Certified bond orders and spin densities of the cation of 2-pyrone in the Pariser–Parr–Pople model

The neutral parent is C₅H₄O₂, with the SMILES O=C1C=CC=CO1. Its seven heavy atoms, numbered in that order, have one π orbital each, and the seven bonds are 1–2–…–7 and 2–7. The Hamiltonian is H = −t Σ hᵢⱼ + Σ εᵢnᵢ + U Σ nᵢ↑nᵢ↓ + Σ Vᵢⱼ(nᵢ − zᵢ)(nⱼ − zⱼ), where hᵢⱼ = Σσ (c†ᵢσ cⱼσ + h.c.) hops along a bond. Here t = 2.4 eV and U = 11.26 eV. The site energy εᵢ is −4 eV on oxygen 1, −12 eV on oxygen 7, and 0 elsewhere. The core charge zᵢ is 2 on atom 7, and 1 elsewhere. The geometry is idealized as flat, with bonds of 1.4 Å, regular rings and radial bonds from the rings. The last sum has each pair of atoms once. At r Å apart, Vᵢⱼ is Ohno's form U/√(1 + (Ur/14.4)²) rounded to 0.01 eV, which at the shortest distances gives 7.59 eV at 1.40 Å, 5.25 eV at 2.425 Å and 4.68 eV at 2.80 Å.

Consider the lowest state of this finite lattice model with seven π electrons and total spin S = Sᶻ = 1/2, or the equal mixture if there are several. We bound its expectation values of 12 local operators X, such as h₅₆, Sᶻ₁, n₃↑n₃↓ and S₃·S₄. A bond's order is ⟨hᵢⱼ⟩/2.

Bounds are rounded outwards (lower ones down, upper ones up, after a tiny safety margin that can shift even round values). Ratios and percentages come from the printed numbers.

The Hückel levels are −12.949, −5.258, −3.816, −1.927, 0.921, 2.648 and 4.380 eV, so seven free electrons leave an open shell, with one in the orbital at −1.927 eV. Atom by atom, the frontier orbital is (0.36, −0.31, −0.56, −0.14, 0.45, 0.50, −0.05) at −1.927 eV. A Lanczos vector of spin 1/2 over 1225 determinants shows that the lowest doublet has ⟨H⟩ ≤ −32.7334 eV, against −32.0315 eV for the best determinant found, a correlation energy of 0.7019 eV. So that doublet's ⟨X⟩ lies between the least and greatest values over all moments that obey its ceiling on ⟨H⟩, make ⟨A†B⟩ a positive semidefinite matrix, and have ⟨A†Z⟩ = 0 for Z = Σnᵢ − 7 and the total Sᶻ − 1/2 and S⁺. A and B run over 1, cᵢσ, nᵢ, nᵢ↑nᵢ↓, cᵢ↑cᵢ↓ and the spins Sᵢ and the families below, together with adjoints, spin-rotated images and i ↔ j.

level | added | moments | ⟨H⟩ ≥ | room under the ceiling | room/correlation energy | seconds for all X
1 | nᵢ↓cᵢ↑ on the 7 atoms | 420 | −35.3410 | 2.6076 | 372% | 2.3
2 | c†ᵢσ cⱼσ′ and cᵢσ cⱼσ′ on the 7 bonds | 1068 | −33.4831 | 0.7497 | 107% | 21
3 | Sᶻᵢcⱼ↑ + S⁻ᵢcⱼ↓ on the 7 bonds | 1452 | −33.3564 | 0.6230 | 89% | 47
4 | stationarity conditions, ⟨[H, A†B]⟩ = 0, true of any eigenstate, for A and B of the form cᵢ↑ or nᵢ↓cᵢ↑ | 1606 | −33.3520 | 0.6186 | 88% | 72

Each end of each interval on ⟨X⟩ has its own verified certificate.

X | free electrons | level 1 | level 2 | level 3 | level 4 | trial state
h₁₂ | 1.259 | [−0.46, 1.98] | [0.32, 1.76] | [0.383, 1.717] | [0.575, 1.593] | 1.144
h₂₃ | 0.866 | [−0.30, 1.93] | [0.41, 1.62] | [0.459, 1.571] | [0.526, 1.515] | 1.068
h₂₇ | 0.524 | [−0.33, 1.85] | [0.36, 1.49] | [0.406, 1.443] | [0.509, 1.342] | 0.920
h₃₄ | 1.246 | [−0.16, 1.99] | [0.58, 1.76] | [0.658, 1.718] | [0.703, 1.684] | 1.250
h₅₆ | 1.132 | [−0.13, 1.98] | [0.62, 1.75] | [0.701, 1.699] | [0.714, 1.683] | 1.258
h₅₆ − h₂₇ | 0.608 | [−1.23, 1.77] | [−0.44, 0.99] | [−0.340, 0.931] | [−0.291, 0.822] | 0.338
Sᶻ₁ | 0.063 | [−0.25, 0.51] | [−0.07, 0.49] | [−0.028, 0.480] | [0.044, 0.438] | 0.321
Sᶻ₂ | 0.047 | [−0.24, 0.40] | [−0.17, 0.18] | [−0.157, 0.159] | [−0.111, 0.111] | −0.050
n₃↑n₃↓ | 0.120 | [−0.01, 0.67] | [0.00, 0.39] | [0.004, 0.366] | [0.017, 0.291] | 0.136
n₇↑n₇↓ | 0.905 | [0.01, 0.98] | [0.19, 0.83] | [0.230, 0.800] | [0.318, 0.709] | 0.534
S₂·S₇ | −0.026 | [−0.64, 0.64] | [−0.36, 0.09] | [−0.316, 0.047] | [−0.298, 0.037] | −0.104
S₃·S₄ | −0.143 | [−0.69, 0.69] | [−0.50, 0.06] | [−0.456, 0.017] | [−0.446, 0.012] | −0.206

No level proves that bond 5–6 has a higher order than 2–7, that the interaction raises ⟨n₃↑n₃↓⟩, that the interaction lowers ⟨S₃·S₄⟩ or that the spin density on atom 2 is negative, as in the trial state. Subtracting level 4's intervals of h₅₆ and h₂₇ would give [−0.628, 1.174], 1.62 times as wide as bounding the difference itself. Stationarity narrows the intervals by 3% for h₅₆ up to 31% for n₇↑n₇↓.

A worse trial state raises the ceiling. At level 3 the interval for h₂₇ then grows like this:

ceiling raised by | room | interval | width/√room
0 | 0.6230 | [0.406, 1.443] | 1.3
0.6 | 1.2230 | [0.139, 1.605] | 1.3
2 | 2.6230 | [−0.356, 1.821] | 1.3
9 | 9.6230 | [−1.587, 2.001] | 1.2

From the first row to the third, the width goes as the room to the power 0.52, near the ½ expected if the least energy at fixed ⟨X⟩ is quadratic in ⟨X⟩.